The first electron miniband of a CdTe/CdMgTe superlattice with six layers in 14.5 nm

At zero in-plane momentum, an electron's envelope u(z) has H = −(d/dz) p (d/dz) + V, with p = (38.1/m) meV nm² for a relative mass m. These model layers repeat without end:

layer | material | d (nm) | V (meV) | m
1 | Cd0.7Mg0.3Te | 1.5 | 360 | 0.12
2 | CdTe | 3.5 | 0 | 0.1
3 | Cd0.7Mg0.3Te | 0.5 | 360 | 0.12
4 | CdTe | 3.5 | 0 | 0.1
5 | Cd0.7Mg0.3Te | 1.5 | 360 | 0.12
6 | CdTe | 4 | 0 | 0.1

Enclose miniband 1 for all Bloch vectors, in meV.

All bounds are rounded outwards (lower ones down, upper ones up). Widths, gaps and percentages come from the printed bounds.

A free (Neumann) cut lets u jump, so it can only lower the levels. A hard (Dirichlet) one forces u = 0, and can only raise them. Neither leaves any dependence on the Bloch vector. Cutting all six interfaces leaves boxes with levels V + p(jπ/d)², from j = 0 if free and j = 1 if hard. Here p ≈ 317.50, 381.00, 317.50, 381.00, 317.50, 381.00 and pπ²/d² ≈ 1392.7, 306.96, 12534, 306.96, 1392.7, 235.02. Rounded outwards, the free levels start 0, 0 and the hard ones 236, 307.

Cutting through the middles of layers 1, 3 and 5 leaves three wells.

between layers | lowest free levels ≥ | lowest hard levels ≤
1 and 3 | 58.5, 325.8 | 182.9
3 and 5 | 58.5, 325.8 | 182.9
5 and 1 | 69.5 | 124.9, 502.0

Sorted, these put miniband 1 in [58.5, 124.9] and miniband 2 above 58.5, which doesn't separate them.

Each level is certified by a count. A layer's solution with end values u and w gives ⟨H − E⟩ = a(u² + w²) − 2buw, where q = √(|E − V|/p), a = pq cot qd and b = pq/sin qd (hyperbolic if E < V). Adding these forms gives an exact Schur complement, a cyclic matrix in which neighbouring interfaces couple by −b (the last by +b if u is antiperiodic). So the levels below E number Σ ⌊qd/π⌋, over layers with E > V, plus that matrix's negative pivots (Wittrick–Williams).

By Floquet theory the bottom of miniband 1 is the first periodic level. At E = 61.4, with p and q unrounded in the later columns:

layer | E − V | q | qd | a | b
1 | −298.6 | 0.9698 | 1.455 | 343.409 | 152.067
2 | 61.4 | 0.4014 | 1.405 | 25.586 | 155.074
3 | −298.6 | 0.9698 | 0.485 | 684.004 | 610.783
4 | 61.4 | 0.4014 | 1.405 | 25.586 | 155.074
5 | −298.6 | 0.9698 | 1.455 | 343.409 | 152.067
6 | 61.4 | 0.4014 | 1.606 | −5.350 | 153.043

From the interface before layer 1, the diagonal is 338.059, 368.995, 709.590, 709.590, 368.995, 338.059 and the corner entry −153.043. These rounded entries have pivots 338, 301, 630, 117, 164, 1.8, of the same signs as the exact ones, so the count is 0 + 0 = 0 and the bottom is above 61.4.

The top of miniband 1 is the first antiperiodic level. At E = 68.5:

layer | E − V | q | qd | a | b
1 | −291.5 | 0.9582 | 1.437 | 340.618 | 153.198
2 | 68.5 | 0.4240 | 1.484 | 14.048 | 162.160
3 | −291.5 | 0.9582 | 0.479 | 682.856 | 611.343
4 | 68.5 | 0.4240 | 1.484 | 14.048 | 162.160
5 | −291.5 | 0.9582 | 1.437 | 340.618 | 153.198
6 | 68.5 | 0.4240 | 1.696 | −20.344 | 162.826

From the interface before layer 1, the diagonal is 320.274, 354.666, 696.904, 696.904, 354.666, 320.274 and the corner entry 162.826. These rounded entries have pivots 320, 281, 603, 77.6, 15.7, −29.9, of the same signs as the exact ones, so the count is 0 + 1 = 1 and the top is below 68.5.

Bisecting on the same count gives the levels for each choice of cut:

cut at | bottom ≥ | top ≤ | excess over the last row's width | time
every interface | 0 | 236 | 3291% | –
every barrier | 58.5 | 124.9 | 854% | 0.1 s
middle of layer 1 only | 60.7 | 71.1 | 49% | 53 ms on average
middle of layer 2 only | 54.1 | 83.1 | 317% | –
middle of layer 3 only | 61.4 | 85.5 | 246% | –
middle of layer 4 only | 54.1 | 83.1 | 317% | –
middle of layer 5 only | 60.7 | 71.1 | 49% | –
middle of layer 6 only | 61.45 | 68.41 | none to these digits | –
no cut | 61.45 | 68.41 | – | 36 ms

The free cut in layer 1 loses about 0.75 at the bottom. Adding γu² just after it and subtracting γu² just before it changes nothing in the uncut crystal, but makes the bound 61.26 at γ = 24, 61.45 at γ = 48 and 60.27 at γ = 96 meV nm. These γ are chosen from the uncut crystal's edge state, as about half, once and twice its p(du/dz)/u ≈ 48.2 there.

With no cut, the bottom is also at most 61.46 and the top at least 68.40, so the width lies in [6.94, 6.96]. Miniband 2 starts in [85.44, 85.45], so the gap above lies in [17.03, 17.05].